Ground-state bootstrap of three planar rotors with antiferromagnetic coupling

The angles φⱼ have period 2π, and nⱼ = −i ∂/∂φⱼ has no cut-off. H = 2n₁² + n₂² + n₃² + V, with
  V = cos(φ₁ − φ₃) + cos(φ₁ − φ₂) + cos(φ₂ − φ₃) − cos 3φ₁ − cos 3φ₂ − cos 3φ₃.
Bound the ground energy E₀ on both sides.

Bounds are rounded outwards (lower ones down, upper ones up). Gaps and growth factors come from the printed numbers.

The ground state is invariant under (φ₁, φ₂, φ₃) → (−φ₁, −φ₂, −φ₃) and (φ₂, φ₃) → (φ₃, φ₂). For an angle θ, write i[H, θ] = 2κm with [θ, m] = i, and V′ = i[m, V]. The stationarity of m sin tθ is the recursion 2κt⟨m cos tθ m⟩ = ⟨V′ sin tθ⟩ − ½κt³⟨cos tθ⟩. For instance, at t = 1:
  θ = 3φ₁: κ = 18, m = (1/3)n₁, V′ = (−sin(φ₁ − φ₃) − sin(φ₁ − φ₂) + 3 sin 3φ₁)/3
    ⟨m cos θ m⟩ = (3 − 54⟨cos 3φ₁⟩ − ⟨cos(2φ₁ + φ₂)⟩ − ⟨cos(2φ₁ + φ₃)⟩ + ⟨cos(4φ₁ − φ₃)⟩ + ⟨cos(4φ₁ − φ₂)⟩ − 3⟨cos 6φ₁⟩)/216
  θ = φ₁ − φ₃: κ = 3, m = (2n₁ − n₃)/3, V′ = (−3 sin(φ₁ − φ₃) − 2 sin(φ₁ − φ₂) − sin(φ₂ − φ₃) + 6 sin 3φ₁ − 3 sin 3φ₃)/3
    ⟨m cos θ m⟩ = (−3 − 9⟨cos(φ₁ − φ₃)⟩ − ⟨cos(φ₁ − φ₂)⟩ − 2⟨cos(φ₂ − φ₃)⟩ + 6⟨cos(2φ₁ + φ₃)⟩ + 3⟨cos(φ₁ + 2φ₃)⟩ + 3⟨cos(2φ₁ − 2φ₃)⟩ + 2⟨cos(2φ₁ − φ₂ − φ₃)⟩ + ⟨cos(φ₁ + φ₂ − 2φ₃)⟩ − 6⟨cos(4φ₁ − φ₃)⟩ − 3⟨cos(φ₁ − 4φ₃)⟩)/36

For a real periodic F, H is the local energy ε = (H exp F)/exp F plus a positive form in the operators ∂ⱼ − ∂ⱼF. Take
  F = −0.25 cos(φ₁ − φ₃) − 0.25 cos(φ₁ − φ₂) − 0.31 cos(φ₂ − φ₃) + 0.05 cos 3φ₁ + 0.1 cos 3φ₂ + 0.1 cos 3φ₃
  ∂₁F = 0.25 sin(φ₁ − φ₃) + 0.25 sin(φ₁ − φ₂) − 0.15 sin 3φ₁
  ∂₂F = −0.25 sin(φ₁ − φ₂) + 0.31 sin(φ₂ − φ₃) − 0.3 sin 3φ₂
  ∂₃F = −0.25 sin(φ₁ − φ₃) − 0.31 sin(φ₂ − φ₃) − 0.3 sin 3φ₃
  ε = −0.3961 + 0.1725 cos(φ₁ − φ₃) + 0.1725 cos(φ₁ − φ₂) + 0.255 cos(φ₂ − φ₃) − 0.1 cos 3φ₁ + 0.075 cos(2φ₁ + φ₂) + 0.075 cos(2φ₁ + φ₃) + 0.075 cos(φ₁ + 2φ₂) + 0.075 cos(φ₁ + 2φ₃) − 0.1 cos 3φ₂ + 0.093 cos(2φ₂ + φ₃) + 0.093 cos(φ₂ + 2φ₃) − 0.1 cos 3φ₃ + 0.09375 cos(2φ₁ − 2φ₃) + 0.125 cos(2φ₁ − φ₂ − φ₃) + 0.09375 cos(2φ₁ − 2φ₂) + 0.0775 cos(φ₁ + φ₂ − 2φ₃) + 0.0775 cos(φ₁ − 2φ₂ + φ₃) + 0.0961 cos(2φ₂ − 2φ₃) − 0.075 cos(4φ₁ − φ₃) − 0.075 cos(4φ₁ − φ₂) − 0.075 cos(φ₁ − 4φ₃) − 0.075 cos(φ₁ − 4φ₂) − 0.093 cos(4φ₂ − φ₃) − 0.093 cos(φ₂ − 4φ₃) + 0.0225 cos 6φ₁ + 0.045 cos 6φ₂ + 0.045 cos 6φ₃
A sum of squares proves ε ≥ −1.1, so E₀ ≥ −1.1.

At level L, an operator O combines products of up to L of V's exponentials, and of up to L − 1 with one nⱼ. Every state has ⟨O†O⟩ ≥ 0, and the ground state is stationary and has ⟨O†[H, O]⟩ ≥ 0 too. The least and greatest ⟨H⟩ that they allow bound E₀, by exactly checked semidefinite duals. The gap is from the lower bound to the best trial energy, relative to the energy gained from V, −E₀ ≈ 0.536.

L | operators | lower, from ⟨O†O⟩ alone | lower | upper | gap | seconds
1 | 16 | −1.143 | −0.722 | none | 0.35 | 0.09
2 | 118 | −0.5443 | −0.5374 | 5.750 | 0.0032 | 20

Trial states give E₀ ≤ −0.138 (a product state) and E₀ ≤ −0.5357 (all |nⱼ| ≤ 9). With constraints left out at level 2:

restriction | lower | distance from the best trial energy grows by
⟨O†[H, O]⟩ ≥ 0 only at level 1, stationarity kept | −0.5411 | ×3.2
no product of two exponentials | −0.574 | ×23
no new operator uses 3φ₂ or 3φ₃ | −0.577 | ×24

The constraints bound other means too. The last two columns are uncertified.

mean of | certified at level 2, with ⟨H⟩ ≤ the trial energy | an optimum of ⟨O†O⟩ ≥ 0 at level 1 | product state
cos(φ₁ − φ₂) | [−0.188, −0.165] | −0.28 | 0 within 10⁻⁴
cos(φ₂ − φ₃) | [−0.330, −0.281] | −0.44 | −0.039
cos 3φ₁ | [0.0552, 0.0600] | 0.21 | 0.055
cos 3φ₂ | [0.1103, 0.1196] | 0.29 | 0.11

Second-order perturbation theory gives −0.722, which is provably too low.